Torsional levels of phenyl azide

Let φ be the C–C–N–N dihedral angle of phenyl azide (SMILES [N-]=[N+]=Nc1ccccc1). In cm⁻¹, on 2π-periodic functions,

H = −(d/dφ)F(d/dφ) + V, F = 0.817 + 0.06 cos 2φ,
V = 727 − 729 cos 2φ + 2 cos 4φ.

V was fitted to MP2/def2-TZVP energies along a relaxed scan (rms error 1 cm⁻¹), and F to the inverse reduced moment of inertia; the rounded numbers define H. Let E₀ < E₁ < … be the levels whose states are even in φ and have period π. Bound the ground level E₀ and the spacings above it, and find what they prove about the shape of phenyl azide. All claims are about this model, not about experiment.

Bounds, including derived ones, the tabulated min U and any figure marked "at least" or "at most", are rounded outwards (lower ones down, upper ones up). Percentages come from the printed numbers.

Between 0° and 90°, V peaks at 90° (1458.0). The well at 0° has V = 0.000 and V″ = 2884.00, so its harmonic quantum is √(2·0.877000·2884.00) = 71.123 and its harmonic ground level 35.562.

For any S(φ), Barta's inequality with exp S gives E₀ ≥ min U, where U = V − (FS′)′ − FS′². A cosine series S makes U a polynomial in cos 2φ, whose minimum is checked by Sturm's theorem.

S = 10 cos 2φ gives U ≈ 563.600 − 702.320 cos 2φ + 167.800 cos 4φ + 6.000 cos 6φ, with the minimum 34.758 at 7°.

S = 12.95258 cos 2φ − 0.72624 cos 4φ gives a U with the minima 35.2471 at 0° and 35.2471 at 11°.

S = 14.309293 cos 2φ − 1.271524 cos 4φ + 0.0920147 cos 6φ gives a U with the minima 35.259865 at 5° and 35.259865 at 15°.

cosines in S | best min U found | distance to the upper bound 35.260408, relative to the zero-point energy 35.3 | time
1 | 34.75 | 1.4% | 70 ms
2 | 35.247 | 0.038% | 100 ms
3 | 35.25986 | 0.0016% | 200 ms

Excited levels need another argument. Keep cos mφ for even m ≤ M. Within the omitted waves H ≥ 0.757m², and only the first 2 of them couple back, so a finite matrix bounds every level from below. That floor passes E₁ only from m ≈ √(174.6/0.757) = 15.2. The upper ends are Ritz values, and the results after this table use M = 42. Rows that would repeat the one above are left out.

M | E₀ | E₁ | time
6 | [−141, 62] | [75, 464] | 4 ms
12 | [−42, 37] | [41, 210] | 4 ms
18 | [35.184, 35.274] | [112, 177] | 6 ms
24 | [35.260365, 35.260430] | [174.548, 174.581] | 7 ms
30 | [35.260407, 35.260408] | [174.573365, 174.573378] | 8 ms
36 | [35.260407, 35.260408] | [174.573372, 174.573373] | 10 ms

In this table Barta's bound with 3 cosines is passed at M = 24. The lowest harmonic level, 35.562, is too high by at least 0.30.

With E₁ in [174.573372, 174.573373], the spacing E₁ − E₀ is 139.31 to 139.32. The same truncation works in the other sectors, where the bounds are subtracted before rounding. Among sin mφ with even m, the lowest level is 70.150 to 70.151 above E₀. Among cos mφ with odd m, the lowest level is at most 7×10⁻¹⁰ above E₀. Among sin mφ with odd m, the lowest level is 70.150 to 70.151 above E₀. E₀ is about 1422.7 below the lowest peak, at 90°.

Gaps and ratios use the printed bounds unless stated. Intermediate decimals and uncertified values are each rounded from full precision.